Three electrons on a ring with a barrier

Three electrons (ħ = m = 1) move in the continuum on a ring of circumference 12, with −6 ≤ x ≤ 6, in the potential v(x) = 0.2χ[−0.25, 0.25], where χ is 1 on its interval and 0 elsewhere. They have the softened Coulomb repulsion w(r) = 1/√(r² + 1) along the chord r = (12/π)|sin(πΔx/12)|. E is the lowest doublet without flux. What does a flux Φ of half a quantum do?

Bounds, including those on w and one-electron levels, are rounded outwards (lower ones down, upper ones up). Gaps come from the printed numbers.

The lowest one-electron levels are:
Φ | orbital | free wavenumber | energy to first order in v | certified at least
0 | 1 | 0 | 0 + 0.008 | 0.006
0 | 2, 3 | ±(1/6)π | 0.137 + 0.008 ± 0.008 | 0.137, 0.153
0 | 4, 5 | ±(1/3)π | 0.548 + 0.008 ± 0.008 | 0.548, 0.564
½ | 1, 2 | ±(1/12)π | 0.034 + 0.008 ± 0.008 | 0.034, 0.049
½ | 3, 4 | ±(1/4)π | 0.308 + 0.008 ± 0.008 | 0.308, 0.324
Dropping w gives E ≥ 2 × 0.006 + 0.137 = 0.149, and w ≥ w(12/π) ≥ 0.253 for each of three pairs raises that to 0.908.

A preliminary trial state gives E ≤ 1.27. Bazley's inequality w ≥ P[P(w + c)⁻¹P]⁻¹P − c holds for any projection P and shift c > 0. If P keeps the orbital products with energy under the cutoff 1.27 + 3c, all others stay at or above 1.27, and a finite matrix gives the bound. Projected singly, the pairs in the orbitals (1,1,2), even or odd under exchange, would trade means for harmonic means:
pair | number | ⟨w⟩ | 1/⟨1/(w + 0.3)⟩ − 0.3
(1,1) even | 1 | 0.453 | 0.399
(1,2) odd | 1.5 | 0.451 − 0.144 ≈ 0.307 | 0.298
(1,2) even | 0.5 | 0.451 + 0.144 ≈ 0.595 | 0.536
First order is about 0.149 + 0.453 + 1.5 × 0.307 + 0.5 × 0.595 ≈ 1.360. The cutoff 2.17 keeps 82 doublets and gives 1.261. The best trial state's main configurations in the first eight orbitals have these uncertified weights.
orbitals | energy | in that matrix's lowest state | in the best trial state
(1,1,2) | 2 × 0.006 + 0.137 = 0.149 | 0.8320 | 0.8303
(2,3,3) | 0.137 + 2 × 0.153 = 0.443 | 0.0965 | 0.0967
(1,2,5) | 0.006 + 0.137 + 0.564 = 0.707 | 0.0277 | 0.0280
(1,3,4) | 0.006 + 0.153 + 0.548 = 0.707 | 0.0276 | 0.0280
(1,2,3) | 0.006 + 0.137 + 0.153 = 0.296 | 0.0082 | 0.0082
(3,4,5) | 0.153 + 0.548 + 0.564 = 1.265 | 0.0020 | 0.0022
(2,4,4) | 0.137 + 2 × 0.548 = 1.233 | 0.0017 | 0.0019
all others | – | 0.0043 | 0.0047

Rayleigh–Ritz gives upper bounds, and gaps are relative to w's effect, 1.11.
c | cutoff | states | lower | upper | gap | time
0.3 | 2.17 | 82 | 1.2617 | 1.2629 | 0.11% | 30 ms
1 | 4.27 | 244 | 1.26245 | 1.26262 | 0.015% | 60 ms
3 | 10.27 | 904 | 1.2625639 | 1.2625691 | 0.00047% | 0.41 s
So 1.2625639 ≤ E ≤ 1.2625691. The trial state has ⟨Σw⟩ ≈ 1.04 and largest natural occupations 1.734, 0.969, 0.231, 0.035.

The same method encloses the other states.
state | bound without w | main orbitals and weight | lower | upper | minus E
lowest quartet at Φ = 0 | 0.296 | (1,2,3), 99% | 1.2852713 | 1.2852764 | [0.0227022, 0.0227125]
lowest doublet at Φ = ½ | 0.117 | (1,1,2), 82% | 1.2302145 | 1.2302197 | [−0.0323546, −0.0323442]
lowest quartet at Φ = ½ | 0.391 | (1,2,3), 99% | 1.3783276 | 1.3783322 | [0.1157585, 0.1157683]
The flux lowers the ground state by between 0.0323442 and 0.0323546. The ground state is a doublet at both fluxes.

Other repulsions give:
w | ground state at Φ = 0 | at Φ = ½ | shift
0.1/√(r² + 1) | doublet [0.27092, 0.27093] | doublet [0.23806, 0.23807] | [−0.03287, −0.03285]
0.25/√(r² + 1) | doublet [0.44601, 0.44603] | doublet [0.41360, 0.41362] | [−0.03243, −0.03239]
0.5/√(r² + 1) | doublet [0.72764, 0.72767] | doublet [0.69552, 0.69555] | [−0.03215, −0.03209]
1.5/√(r² + 1) | quartet [1.77079, 1.77081] | doublet [1.74021, 1.74023] | [−0.03060, −0.03056]